Weighted cluster bounds for the site-dependent Hubbard model on a two-dimensional net with triangles, four-rings, hexagons and three sites per cell at n = 5/9

Spin-½ electrons move on an infinite two-dimensional lattice with sites A, B and C in each cell. Each cell's bonds, with the far end's cell offset in brackets, are of four types:
  α: A–B, B–C
  β: A–C
  γ: C–A(1,0)
  δ: B–A(1,1), C–B(1,1)
Each site has four bonds.

  H = −Σ_bonds t T_ij + Σ_sites U d_i,

with T_ij = Σ_σ (c†_iσ c_jσ + h.c.), n_i = n_i↑ + n_i↓ and d_i = n_i↑ n_i↓. Here t = 1; U = −2 on A and C; U = 8 on B. There are n = 5/9 electrons per site, or 5/3 per cell, and e is the ground-state energy per site. How well do clusters of 2 to 7 sites, and stars, bound e from below?

Bounds are rounded outwards (lower ones down, upper ones up), and levels are rounded down unless marked “about”; a tiny safety margin can shift even round values. Unless stated otherwise, gaps and percentages come from the printed numbers.

Single bonds. Sharing each site's terms equally among its bonds writes H − μ Σ n_i, with μ = −4, as a sum of two-site operators h.
  α, 2 per cell (1 = A, 2 = B): h = −T_12 − 0.5 d_1 + 2 d_2 + (n_1 + n_2). With N = 0 to 4 electrons the lowest levels are 0, 0, 0.0806, 3.75 − 0.25√41 ≥ 2.1492 and 5.5.
  β, 1 per cell (1 = A, 2 = C): h = −T_12 − 0.5(d_1 + d_2) + (n_1 + n_2). The levels are 0, 0, 1.75 − 0.25√65 ≥ −0.2656, 1.5 and 3.
  γ, 1 per cell (1 = C, 2 = A): the same h as β.
  δ, 2 per cell (1 = B, 2 = A): h = −T_12 + 2 d_1 − 0.5 d_2 + (n_1 + n_2). The levels are 0, 0, 0.0806, 3.75 − 0.25√41 ≥ 2.1492 and 5.5.
A cell has ⟨Σ n_i⟩ = 5/3, so e ≥ [2 × (0) − 0.2656 − 0.2656 + 2 × (0) − 4 × 5/3]/3 ≥ −2.3993.

Stars. Give each site its own terms, with μ = −1.5, and half of each of its bonds. Its neighbours then enter through a single orbital 2, with hopping ½√(Σt²).
  A and C: Σt² = 4 × 1², so h = −T_12 − 2 d_1 + 1.5 n_1, with lowest levels 0, −0.5, −1.1566, 1.25 − 0.25√17 ≥ 0.2192 and 1 for N = 0 to 4.
  B: Σt² = 4 × 1², so h = −T_12 + 8 d_1 + 1.5 n_1, with lowest levels 0, −0.5, −0.8973, 6.25 − 0.25√377 ≥ 1.3958 and 11 for N = 0 to 4.
So e ≥ [2 × (−1.1566) − 0.8973 − 1.5 × 5/3]/3 = −1.9035.

Upper bounds come from trial states. Uncorrelated sites, filled at random so as to minimize just the on-site terms, have energy −5/9. A BCS state (on-site pair amplitudes up to 0.05) gives e ≤ −1.5235. Separate strips holding 11/12 of the bonds, in matrix-product states of bond dimension 120, give e ≤ −1.5018. A gap is the distance from a lower bound to −1.5235, relative to the energy −5/9 + 1.5235 ≈ 0.9679 gained over the uncorrelated sites.

Anderson's clusters. Averaging a ground state over the lattice's symmetries keeps its energy and gives equivalent terms equal means. The equivalent sites are A ~ C. So if a cluster operator h has the same total coefficient, for each type of term, as one cell of H − μ Σ n_i, then 3e − (5/3)μ = ⟨h⟩, which is at least the lowest level λ of h over all sectors of particle number and Sᶻ. Each bound has its own best μ, and a cluster's means refer to a mixture of the lowest states of h with the right density. Several clusters (I, II, …) may share h, and then their λ add. In equal sharing, each of them counts once for every symmetric copy that it has per cell. The table gives the lower bound on e when each total is shared equally, and when the shares are optimized. Sites are named by position, so B10 is site B of cell (1,0).
row | sites | shape | bonds | largest sector | equal weights | optimized | gap | seconds
(a) | A00 B00 C00; B00 C01 A11 | triangle; path | 2α 1β; 1γ 1δ | 9 | −2.4848 | −2.2709 | 77% | 0.1
(b) | A00 B00 C00 A11; A00 B00 C00 A10 | triangle, one dangling site; triangle, one dangling site | 2α 1β 1δ; 2α 1β 1γ | 36 | −2.4071 | −2.0953 | 59% | 0.2
(c) | C00 A10 B10 C10 A21 | triangle, two dangling sites | 2α 1β 1γ 1δ | 100 | −2.0633 | −1.9580 | 45% | 0.2
(d) | A00 B00 C00 A10 B11 | triangle, two dangling sites | 2α 1β 1γ 1δ | 100 | −2.1434 | −1.9842 | 48% | 0.2
(e) | A00 B00 C00 C01 A11 B11 | triangle, 4-ring, one dangling site | 3α 1β 1γ 2δ | 400 | −2.0249 | −1.9728 | 46% | 0.5
(f) | A00 B00 C00 A10 A11 B11 | triangle, 4-ring, one dangling site | 3α 1β 1γ 2δ | 400 | −1.9489 | −1.8146 | 30% | 0.5
(g) | A00 B00 C00 C01 A11 B11 C11 | two triangles, 4-ring, one dangling site | 4α 2β 1γ 2δ | 1225 | −2.0019 | −1.7938 | 28% | 2
(h) | B00 C00 C01 A11 B11 C11 A22 | triangle, 4-ring, two dangling sites | 3α 1β 1γ 3δ | 1225 | −1.9538 | −1.7865 | 27% | 2
With equal weights (g) and (h) each lose to some smaller cluster. Optimized, (f) with 6 sites beats every equal-weight row. At equal size, optimized (h) beats (g) despite having fewer bonds.

Number the sites as listed, from 1. Row (a) has bonds α 12 23, β 13 in I and γ 23, δ 13 in II. Its optimized weights, at μ = −4.09, round to
  h on I = −2(T_12 + T_23)/2 − T_13 − 2(d_1 + d_3)/2 + 4 d_2 + 4.09(n_1 + n_3)/2 + 2.05 n_2.
  h on II = −T_23 − 2 T_13 − 0.96 d_2 − 1.04 d_3 + 4 d_1 + 1.32 n_2 + 2.77 n_3 + 2.04 n_1.
With 0, 1, 2, … electrons the lowest levels are about 0.000, 0.047, 0.005, 2.65, 4.81, 7.91, 14.28 on I; 0.000, 0.020, 0.001, 1.27, 2.73, 7.41, 14.26 on II. The proved minima give e ≥ [−0.0001 − 0.0001 − 4.09 × 5/3]/3 ≥ −2.2723. A separate certificate, not shown, has less rounded coefficients, and its own minima over all particle numbers give −2.2709.

Row (c) has bonds α 23 34, β 24, γ 12, δ 35. Its optimized weights, at μ = −2.02, round to
  h = −1.59 T_23 − 0.41 T_34 − T_24 − T_12 − 2 T_35 − 0.03 d_1 − 2.55 d_2 − 0.95 d_4 − 0.47 d_5 + 8 d_3 + 0.2 n_1 + 2.32 n_2 + 0.32 n_4 + 1.2 n_5 + 2.02 n_3.
The levels are about 0.00, −1.25, −2.509, −2.507, −2.505, −2.501, −2.500, −0.55, 0.76, 5.46, 16.12. The proved minimum gives e ≥ [−2.5095 − 2.02 × 5/3]/3 ≥ −1.9588. A separate certificate with less rounded coefficients gives −1.9580.

Row (f) has bonds α 12 23 56, β 13, γ 34, δ 25 36. Its optimized weights, at μ = −1.68, round to
  h = −0.56 T_12 − 1.04 T_23 − 0.4 T_56 − T_13 − T_34 − 0.87 T_25 − 1.13 T_36 − 0.43 d_1 − 3.49 d_3 − 0.05 d_4 − 0.03 d_5 + 5.09 d_2 + 2.91 d_6 + 0.1 n_1 + 2.58 n_3 + 0.24 n_4 + 0.44 n_5 + 1.26 n_2 + 0.42 n_6.
The levels are about 0.00, −1.21, −2.641, −2.643, −2.646, −2.642, −2.640, −1.96, −0.68, 1.06, 3.57, 7.42, 14.08. The proved minimum gives e ≥ [−2.6459 − 1.68 × 5/3]/3 = −1.8153. A separate certificate with less rounded coefficients gives −1.8146.

Row (h) has bonds α 12 45 56, β 46, γ 34, δ 14 25 57. In its certificate, at μ = −1.78, h is the sum over rows of the coefficient times the average of the operators.
operators | equal share | mean at equal shares (uncertified) | optimized coefficient, rounded
T_ij on α bonds, total −2:
  T_12 | 1/3 | 0.99 | −0.25
  T_45 | 1/3 | 0.64 | −1.19
  T_56 | 1/3 | 0.51 | −0.56
T_ij on δ bonds, total −2:
  T_14 | 1/3 | 0.35 | −0.84
  T_25 | 1/3 | 1.07 | −0.5
  T_57 | 1/3 | 0.37 | −0.66
d_i on A and C, total −4:
  d_2 | 1/5 | 0.45 | −0.13
  d_3 | 1/5 | 0.10 | −0.11
  d_4 | 1/5 | 0.28 | −3.03
  d_6 | 1/5 | 0.07 | −0.61
  d_7 | 1/5 | 0.02 | −0.12
d_i on B, total 8:
  d_1 | 1/2 | 0.004 | 2.1
  d_5 | 1/2 | 0.01 | 5.9
n_i on A and C, total 3.56:
  n_2 | 1/5 | 1.29 | 0.3
  n_3 | 1/5 | 0.52 | 0.28
  n_4 | 1/5 | 1.01 | 2.46
  n_6 | 1/5 | 0.44 | 0.24
  n_7 | 1/5 | 0.13 | 0.28
n_i on B, total 1.78:
  n_1 | 1/2 | 0.25 | 0.09
  n_5 | 1/2 | 0.37 | 1.69
The terms that leave no choice add −T_46 − T_34.
The levels are about 0.00, −1.08, −2.391, −2.389, −2.395, −2.391, −2.389, −2.24, −2.11, −1.65, −0.41, 1.31, 3.65, 6.81, 14.68. The proved minimum gives e ≥ [−2.3947 − 1.78 × 5/3]/3 ≥ −1.7872. A separate certificate with less rounded coefficients gives −1.7865. Equal weights let ⟨n_2⟩ exceed ⟨n_7⟩ by 1.16, and the optimum brings both to about 0.69.

Reweighting (h) gains 0.1673, or 39% of its gap at equal weights. By the unrounded bounds of separate runs, reweighting only n_i gives 62% of that gain, only d_i gives 41% and only T_ij gives 29%. Reweighting all but n_i gives 50%, all but d_i gives 73% and all but T_ij gives 75%.

The gap 0.2630 of (h) splits among the terms of H by the difference of their uncertified means:
term | coefficient per site | mean in the bound | in the best trial state | part of the gap
T_ij on α bonds | −2/3 | 0.61767 | 0.69881 | −0.0541
T_ij on β bonds | −1/3 | 1.24888 | 1.13262 | 0.0388
T_ij on γ bonds | −1/3 | 1.01560 | 0.81456 | 0.0670
T_ij on δ bonds | −2/3 | 0.63832 | 0.43798 | 0.1336
d_i on A and C | −4/3 | 0.16024 | 0.12423 | 0.0480
d_i on B | 8/3 | 0.00724 | 0.01839 | 0.0297

Result: −1.7865 ≤ e ≤ −1.5235, a gap of 27%. The lower bound comes from the separate certificate for row (h).